Excited levels of the Cornell potential for charmonium, bounded by tangent power laws

In the continuum in three dimensions, H = −0.625∇² + V(r), in GeV and GeV⁻¹, for two quarks of mass 1.6, with V(r) = −0.25/r + 0.15r. A level (n,ℓ) has n radial nodes and angular momentum ℓ. Bound (0,5), (1,4), (3,1), (2,3), (4,0), (1,5), (3,4), (6,0) and (0,12), with errors relative to each level's kinetic energy.

Bounds are rounded outwards (lower ones down, upper ones up). Errors and gaps come from the printed numbers.

Here V′ = 0.25/r² + 0.15 is positive, and V″ = −0.5/r³. If V is a convex function of h(r), each tangent c + a h lies below V and bounds every level from below, by min–max. Concavity gives upper bounds. Any contact radius t is valid. The tables round the best t, and give the tangent's a and c, the level in the potential a h, and the bound that results. Errors are measured from the middle of the node count's intervals, in the last table.

For h = −1/r, rV″ + 2V′ = 0.3 is positive, so V is convex in h. Then a = 0.25 + 0.15t² and c = 0.3t. The Coulomb levels give E ≥ c − 0.4a²/N², with N = n + ℓ + 1. This is best where t³V′ = 0.25t + 0.15t³ equals 1.25N².
level | N | t | a | c | level of a h | lower | error
(0,5) | 6 | 6.6 | 6.784 | 1.9800 | −0.5114 | 1.468 | 11%
(1,4) | 6 | 6.6 | 6.784 | 1.9800 | −0.5114 | 1.468 | 32%
(3,1) | 5 | 5.8 | 5.296 | 1.7400 | −0.4488 | 1.291 | 73%
(2,3) | 6 | 6.6 | 6.784 | 1.9800 | −0.5114 | 1.468 | 49%
(4,0) | 5 | 5.8 | 5.296 | 1.7400 | −0.4488 | 1.291 | 86%
(1,5) | 7 | 7.3 | 8.2435 | 2.1900 | −0.5547 | 1.635 | 28%
(3,4) | 8 | 8 | 9.850 | 2.4000 | −0.6064 | 1.793 | 52%
(6,0) | 7 | 7.3 | 8.2435 | 2.1900 | −0.5547 | 1.635 | 90%
(0,12) | 13 | 11.2 | 19.066 | 3.3600 | −0.8604 | 2.499 | 5.5%

For h = r², rV″ − V′ = −0.75/r² − 0.15 is negative, so V is concave in h. Then a = 0.025(5 + 3t²)/t³ and c = 0.075(t − 5/t). The oscillator gives E ≤ c + M√(0.625a), with M = 4n + 2ℓ + 3. This is best where t³V′ = 0.25t + 0.15t³ equals 0.3125M².
level | M | t | a | c | level of a h | upper | error
(0,5) | 13 | 7 | 0.011079 | 0.4714 | 1.0818 | 1.554 | 4.6%
(1,4) | 15 | 7.7 | 0.010014 | 0.5288 | 1.1867 | 1.716 | 11%
(3,1) | 17 | 8.4 | 0.0091395 | 0.5854 | 1.2848 | 1.871 | 22%
(2,3) | 17 | 8.4 | 0.0091395 | 0.5854 | 1.2848 | 1.871 | 16%
(4,0) | 19 | 9 | 0.0085048 | 0.6333 | 1.3852 | 2.019 | 24%
(1,5) | 17 | 8.4 | 0.0091395 | 0.5854 | 1.2848 | 1.871 | 10%
(3,4) | 23 | 10.3 | 0.0073959 | 0.7361 | 1.5637 | 2.300 | 16%
(6,0) | 27 | 11.4 | 0.0066633 | 0.8221 | 1.7424 | 2.565 | 23%
(0,12) | 27 | 11.4 | 0.0066633 | 0.8221 | 1.7424 | 2.565 | 2.1%

For h = r, V″ = −0.5/r³ is negative, so V is concave in h. Then a = 0.25/t² + 0.15 and c = −0.5/t. By scaling, E ≤ c + 0.625ε(1.6a)^(2/3), where ε is a node-count bound for −∇² + r.
level | ε | t | a | c | level of a h | upper | error
(0,5) | 6.4931 | 6.9 | 0.155251 | −0.07246 | 1.60362 | 1.5312 | 0.34%
(1,4) | 6.9993 | 7.4 | 0.1545654 | −0.06757 | 1.72355 | 1.6560 | 0.91%
(3,1) | 7.4057 | 7.9 | 0.15401 | −0.0633 | 1.8192 | 1.756 | 2.9%
(2,3) | 7.5047 | 8 | 0.153906 | −0.06250 | 1.84274 | 1.7803 | 1.4%
(4,0) | 7.9442 | 8.5 | 0.15346 | −0.0588 | 1.9469 | 1.889 | 4.3%
(1,5) | 7.637 | 8.1 | 0.1538104 | −0.06173 | 1.87445 | 1.8128 | 0.66%
(3,4) | 9.1684 | 9.8 | 0.152603 | −0.05102 | 2.23853 | 2.1876 | 1.0%
(6,0) | 10.041 | 10.7 | 0.152184 | −0.0467 | 2.4471 | 2.401 | 3.1%
(0,12) | 10.645 | 11.4 | 0.15192367 | −0.043860 | 2.591329 | 2.54747 | 0.071%

A validated node count gives the true levels. They are shown with the gap between the best bounds above, the uncertified kinetic energy and mean radius, and the local power 1 + rV″/V′ there:
level | E between | envelope gap | ⟨T⟩ | ⟨r⟩ | power
(0,5) | 1.52936 and 1.52937 | 12% | 0.535 | 6.88 | 0.93
(1,4) | 1.65075 and 1.65076 | 33% | 0.576 | 7.42 | 0.94
(3,1) | 1.7382 and 1.7383 | 76% | 0.613 | 7.84 | 0.95
(2,3) | 1.77157 and 1.77158 | 51% | 0.617 | 7.96 | 0.95
(4,0) | 1.8604 and 1.8605 | 91% | 0.659 | 8.40 | 0.95
(1,5) | 1.80866 and 1.80867 | 28% | 0.626 | 8.12 | 0.95
(3,4) | 2.17999 and 2.18000 | 53% | 0.749 | 9.76 | 0.97
(6,0) | 2.3757 and 2.3758 | 93% | 0.824 | 10.7 | 0.97
(0,12) | 2.546857 and 2.546858 | 5.6% | 0.864 | 11.4 | 0.97

Of the eight steps between these levels in order of energy, the envelopes prove (6,0) < (0,12). Convexity in −1/r itself (Baumgartner–Grosse–Martin) puts (1,4) above (0,5), (2,3) above (1,4) and (4,0) above (3,1), in fact by 0.12, 0.12 and 0.12. Concavity in r² puts (3,1) below (2,3) and (2,3) below (1,5), in fact by 0.033 and 0.037.